The spin of seven strongly repelling electrons on an eight-dot piece of the triangular lattice

The dots, with one orbital each, lie on a triangular grid:

 1   2   3
   4   5   6
 7   8

The 13 nearest-neighbour bonds are 1–2–3, 4–5–6, 7–8, 1–4, 2–4, 2–5, 3–5, 3–6, 4–7, 4–8 and 5–8. The Hamiltonian is H = −t Σ hᵢⱼ + U Σ nᵢ↑nᵢ↓, where hᵢⱼ = Σσ (c†ᵢσ cⱼσ + h.c.) hops along a bond. Here t = −1, so energies are in units of |t|.

This finite Hubbard model holds seven electrons, and E(S) is its lowest energy with total spin S. Which spin does the ground state have at large U, and from which U on can that be proved?

Each U that suffices for the proof is rounded up, as are bounds marked ≤, and any U up to which a trial state wins is rounded down. Ratios and percentages come from the printed numbers.

The one-electron levels are −2, −1.7731, −1.2895, −0.6180, −0.5052, 0.9599, 1.6180 and 3.6079. The fully polarized state fills the lowest seven, for an energy of −3.6079 at any U. There is one hole, and the product of the matrix elements −t is positive around every loop, so Nagaoka's theorem puts that state among the lowest at U = ∞. Let T be the hopping, P project on states with no doubly occupied dot, and Q = 1 − P. At U = ∞ only PTP is left.

S | multiplets in P | in Q | lowest of T | lowest of PTP
1/2 | 112 | 2240 | −10.7432 | −3.4074
3/2 | 112 | 1232 | −9.9589 | −3.5008
5/2 | 48 | 168 | −7.2259 | −3.5627
7/2 | 8 | 0 | −3.6079 | −3.6079

The octet wins at U = ∞, and since that state feels no repulsion, its energy E* ≈ −3.6079 is an upper bound at every U. For another spin, let γ be the height of PTP above E*, and κ the depth of T below E*, so that Q(H − E*)Q ≥ U − κ. With B = QTP, the Schur complement shows that this spin lies above E* once U > κ + ‖B(PTP − E*)⁻¹B†‖, and more crudely once U > κ + ‖B‖²/γ. For S = 5/2 the crude value is about 3.6180 + 16.35/0.0452. Keeping all of QHQ gives the exact U at which the spin passes E*. Each value is rounded up and verified (8.7 s in all), and covers every larger U.

S | κ | γ | ‖B‖² | U that suffices: crude | with the resolvent | with all of QHQ
1/2 | 7.1353 | 0.2005 | 27.38 | 144 | 56.8 | 48.7
3/2 | 6.3510 | 0.1071 | 23.73 | 228 | 64.7 | 57.3
5/2 | 3.6180 | 0.0452 | 16.35 | 366 | 66.3 | 61.7

So the ground state is an octet for every U ≥ 61.7. The crude test asks for 5.9 times that, and the resolvent for 1.07 times. Trial states show where full polarization fails. Moving the top electron to the lowest orbital with its spin reversed gains 3.6180, and costs U times the double occupancy Σ⟨nᵢ↑⟩⟨nᵢ↓⟩ = 0.920×0.100 + 0.804×0.100 + 0.646×0.100 + 0.714×0.400 + 2×0.751×0.100 + 0.762×0.100 ≈ 0.749. A Gutzwiller factor g on the doubly occupied amplitudes trades one for the other.

g | ⟨T⟩ − E* ≤ | double occupancy ≤ | beats E* for U <
1 | −3.6180 | 0.74890 | 4.83
0.7 | −3.4484 | 0.59373 | 5.80
0.5 | −2.9536 | 0.42714 | 6.91
0.3 | −1.8258 | 0.21162 | 8.62
0.2 | −0.9653 | 0.10659 | 9.05
0.1 | 0.0310 | 0.02897 | never

The best state with one reversed spin beats E* up to U = 61.6. The threshold for full polarization therefore lies between 61.6 and 61.7. The table's best Gutzwiller state gets to 15% of the latter. Uncertified values of E(S) − E*, for the spins that depend on U, are:

U | S = 1/2 | S = 3/2 | S = 5/2
2 | −4.460 | −4.158 | −2.327
5 | −2.325 | −2.197 | −1.225
10 | −1.091 | −0.982 | −0.546
20 | −0.374 | −0.306 | −0.189
50 | 0.006 | −0.017 | −0.012
100 | 0.105 | 0.048 | 0.018
200 | 0.153 | 0.078 | 0.032

Other electron numbers N < 8 go the same way. Near ties at U = ∞ are left undecided.

N | E* | other S | κ | γ | ‖B‖² | U with the resolvent | with all of QHQ
2 | −3.7731 (S = 1) | 0 | 0.2269 | 0.2980 | 15.57 | 5.6 | 1.6
3 | −5.0626 (S = 3/2) | 1/2 | 0.7105 | 0.1757 | 16.91 | 12.8 | 8.67
4 | −5.681 (S = 1 or 2, within 0.01) | – | – | – | – | – | –
5 | −6.1858 (S = 5/2) | 1/2 | 2.6499 | 0.2006 | 24.63 | 29 | 23.9
5 | the same | 3/2 | 1.4948 | 0.1036 | 17.63 | 28.1 | 24
6 | −5.2259 (S = 3) | 0 | 4.8993 | 0.0669 | 28.08 | 96.5 | 89.8
6 | the same | 1 | 4.2278 | 0.0447 | 24.50 | 145 | 139
6 | the same | 2 | 2.9599 | 0.0230 | 17.43 | 185 | 181